Certified correlations of the spin-½ Heisenberg chain of linked isosceles triangles

Each cell n ∈ ℤ has spins aₙ, bₙ and cₙ of length ½ (ħ = 1), and

H = Σₙ [aₙ·bₙ + bₙ·cₙ + 0.5 aₙ·cₙ + 0.25 cₙ·aₙ₊₁].

Bound the mean of O = bₙ·aₙ₊₁, averaged over n, in every ground state, and then other correlations.

Bounds, including those on probabilities, are rounded outwards (lower ones down, upper ones up). Widths and probabilities come from the printed bounds.

The spectrum of O runs from −0.75 to 0.25. A matrix-product state of bond dimension χ = 48 has energy at most U = −0.9396 per cell. A ground state of H is a trial state for H + tΣₙO, so if that operator's energy is at least L(t), then t⟨O⟩ ≥ L(t) − U.

For t = 0.25, that operator is the sum of the translates of

K = 0.9 a₁·b₁ + 0.1 a₂·b₂ + b₁·c₁ + 0.5 a₁·c₁ + 0.25 c₁·a₂ + 0.25 b₁·a₂.

The sectors of K begin at −0.9283 for total spin ½, −0.793 for 3/2 and 0.75 for 5/2. So ⟨O⟩ ≥ (−0.929 + 0.9396)/0.25 ≥ 0.042.

For t = −2, take

K = 0.75 a₁·b₁ + 0.25 a₂·b₂ + b₁·c₁ + 0.5 a₁·c₁ + 0.25 c₁·a₂ − 2 b₁·a₂.

The sectors of K begin at −1.414 for total spin ½, −1.060 for 3/2 and 0.1875 for 5/2. So ⟨O⟩ ≤ (−1.414 + 0.9396)/(−2) ≤ 0.238.

Averaged over translations, any state's density matrix on the consecutive sites a₁, b₁, c₁, a₂, b₂, c₂, a₃, b₃, c₃, a₄, b₄ (written a₁…b₄) has equal marginals on its first and last eight spins. Minimizing the energy over all such matrices, at round values of t picked with hindsight from the optimization below, gives:

t | L(t) | ⟨O⟩
−1 | −1.132 | ≤ 0.193
−0.5 | −1.031 | ≤ 0.183
−0.2 | −0.9766 | ≤ 0.185
0.1 | −0.9323 | ≥ 0.073
0.2 | −0.9207 | ≥ 0.094
0.5 | −0.903 | ≥ 0.073

With t optimized for each side, and shown rounded, the interval closes as follows. Each row rests on separate certificates, which are not printed. At infinite t, H drops out, which leaves a bound on O alone, such as an end of its spectrum. Widths are fractions of the operator's spectral range.

best cluster tried of each length, by L(0) | L(0) | best t (lower, upper) | ⟨O⟩ | width | time
a₁…a₂ | −1.019 | 0.497, −∞ | 0.004 to 0.25 | 25% | 0.1 s
a₁…b₂ | −0.966 | 0.354, −1.55 | 0.058 to 0.236 | 18% | 0.04 s
a₁…c₂ | −0.966 | 0.354, −1.55 | 0.058 to 0.236 | 18% | 0.05 s
a₁…a₃ | −0.954 | 0.338, −0.62 | 0.078 to 0.202 | 12% | 0.07 s
a₁…b₃ | −0.953 | 0.328, −0.58 | 0.080 to 0.200 | 12% | 0.1 s
a₁…c₃ | −0.9465 | 0.248, −0.375 | 0.094 to 0.186 | 9.2% | 0.2 s
a₁…a₄ | −0.9463 | 0.24, −0.37 | 0.094 to 0.186 | 9.2% | 0.5 s
a₁…b₄ | −0.9457 | 0.24, −0.35 | 0.095 to 0.181 | 8.6% | 2 s

Without any U, a₁…b₄ allows −0.75 to 0.25; with U = −0.437 (χ = 1), −0.597 to 0.25; with U = −0.921 (χ = 2), 0.040 to 0.211; with U = −0.9374 (χ = 4), 0.087 to 0.186.

The same method bounds other means. The last two columns, from the density matrix that gives L(0) and from the trial state, are uncertified.

operator | spectral range | proved on a₁…b₄ | width | at L(0) | trial state
aₙ·bₙ | 1 | −0.560 to −0.412 | 15% | −0.489 | −0.488
aₙ·cₙ | 1 | 0.195 to 0.248 | 5.3% | 0.230 | 0.229
cₙ·aₙ₊₁ | 1 | −0.392 to −0.265 | 13% | −0.332 | −0.311
bₙ·aₙ₊₁ | 1 | 0.095 to 0.181 | 8.6% | 0.142 | 0.131
aₙ·aₙ₊₁ | 1 | −0.274 to −0.111 | 16% | −0.194 | −0.173
bₙ·bₙ₊₁ | 1 | −0.125 to −0.030 | 9.5% | −0.077 | −0.070
aₙ·bₙ₊₁ | 1 | 0.055 to 0.141 | 8.6% | 0.101 | 0.087
cₙ·aₙ₊₂ | 1 | 0.055 to 0.154 | 9.9% | 0.114 | 0.093
aₙ·cₙ₊₁ | 1 | −0.241 to −0.077 | 16% | −0.159 | −0.132

These averages over n have consequences. The spins aₙ and bₙ are entangled for at least some n, as −0.412 < −0.25, the limit for separable states, and form a singlet with mean probability 66.2 to 81.0%. The term 0.5 aₙ·cₙ has a positive mean energy, at least 0.097. The spins cₙ and aₙ₊₁ are entangled for at least some n, as −0.265 < −0.25, and form a singlet with mean probability 51.5 to 64.2%.